Densest packings on the hyperoctagon lattice that avoid given separations

The infinite hyperoctagon lattice has sites (1,0,−1), (0,0,0), (−1,1,0), (0,−1,1), repeated with periods (2,2,2), (2,−2,2) and (−2,2,2), with metric R² = x² + y² + z². Each site has an occupation n = 0 or 1. Pairs fall into symmetry classes, and no two particles may form a pair of an excluded class.

class | R² | example | pairs per site
2 | 6 | (2,1,−1) to (0,0,0) | 3
4 | 12 | (0,0,0) to (−2,2,2) | 3
4′ | 12 | (0,0,0) to (2,2,2) | 1
5 | 14 | (0,0,0) to (3,2,1) | 6
7′ | 18 | (3,−3,0) to (0,0,0) | 3/2

Bound the greatest density θ of this hard-core gas, over all configurations, when the excluded classes are {2, 4′}, {2, 4, 4′}, {2, 4, 4′, 5} or {2, 4, 4′, 5, 7′}.

An inequality that holds in every state of a small cluster can be averaged over all the cluster's symmetry images. That makes it a linear constraint on θ = ⟨n⟩ in any configuration, periodic or not. Below, a, b, c, … are the values on a cluster's sites, in order, and brackets give the classes of their pairs.

Excluding {2, 4′}.
On the pair a (2,1,−1), b (0,0,0) [excluded], ⟨(1−a)(1−b)⟩ = 1 − 2θ ≥ 0. Hence θ ≤ 1/2.
On the equilateral triangle a (1,0,−1), b (−1,1,0), c (0,−1,1) [all pairs excluded], only one particle fits, so 1 − 3θ ≥ 0. Hence θ ≤ 1/3.
With particles only where z ≡ 0 mod 3 (12-site cell, space group I4₁22), θ = 1/3 is attained.

Excluding {2, 4, 4′}. The bound θ ≤ 1/3 still holds.
With the same packing, θ = 1/3 is attained.

Excluding {2, 4, 4′, 5}.
On the tetrahedron a (1,0,−1), b (−1,1,0), c (0,−1,1), d (2,2,2) [all pairs excluded], only one particle fits, so 1 − 4θ ≥ 0. Hence θ ≤ 1/4.
With particles only where y ≡ 0 mod 4 (8-site cell, space group C222), θ = 1/4 is attained.

Excluding {2, 4, 4′, 5, 7′}.
On a (1,0,−1), b (2,1,−1), c (0,0,0), d (4,0,0), e (−1,1,0), f (3,1,0), g (0,−1,1), k (3,2,1), l (2,−2,2), m (1,−1,2), o (2,2,2), p (1,3,2), r (1,0,3), s (2,1,3), add these lines, whose means follow the arrows:
  −(c + f + m + o) − 2(a + b + r + s) − 4(g + k) → −20θ
  2(ab + rs) + ac + bf + cg + fk + gm + ko + mr + os − 3(ce + df + lm + op) → 0, in a further class 1, with R² = 2
  4(cf + mo) − 2(ad + be + ls + pr) → 0, in a further class 3, with R² = 10
Over 84 allowed states the least sum is −4, so 1 − 5θ ≥ 0. Hence θ ≤ 1/5.
With particles only at (0,3,1), (1,3,2), (1,3,6), (1,0,7), with periods (4,0,0), (0,4,0), (2,2,10) (20-site cell, space group C2), θ = 1/5 is attained.

excluded classes | sites in the largest cluster that the bound uses | upper bound | packing's density | gap relative to that density
{2, 4′} | 3 | 1/3 | 1/3 | 0
{2, 4, 4′} | 3 | 1/3 | 1/3 | 0
{2, 4, 4′, 5} | 4 | 1/4 | 1/4 | 0
{2, 4, 4′, 5, 7′} | 14 | 1/5 | 1/5 | 0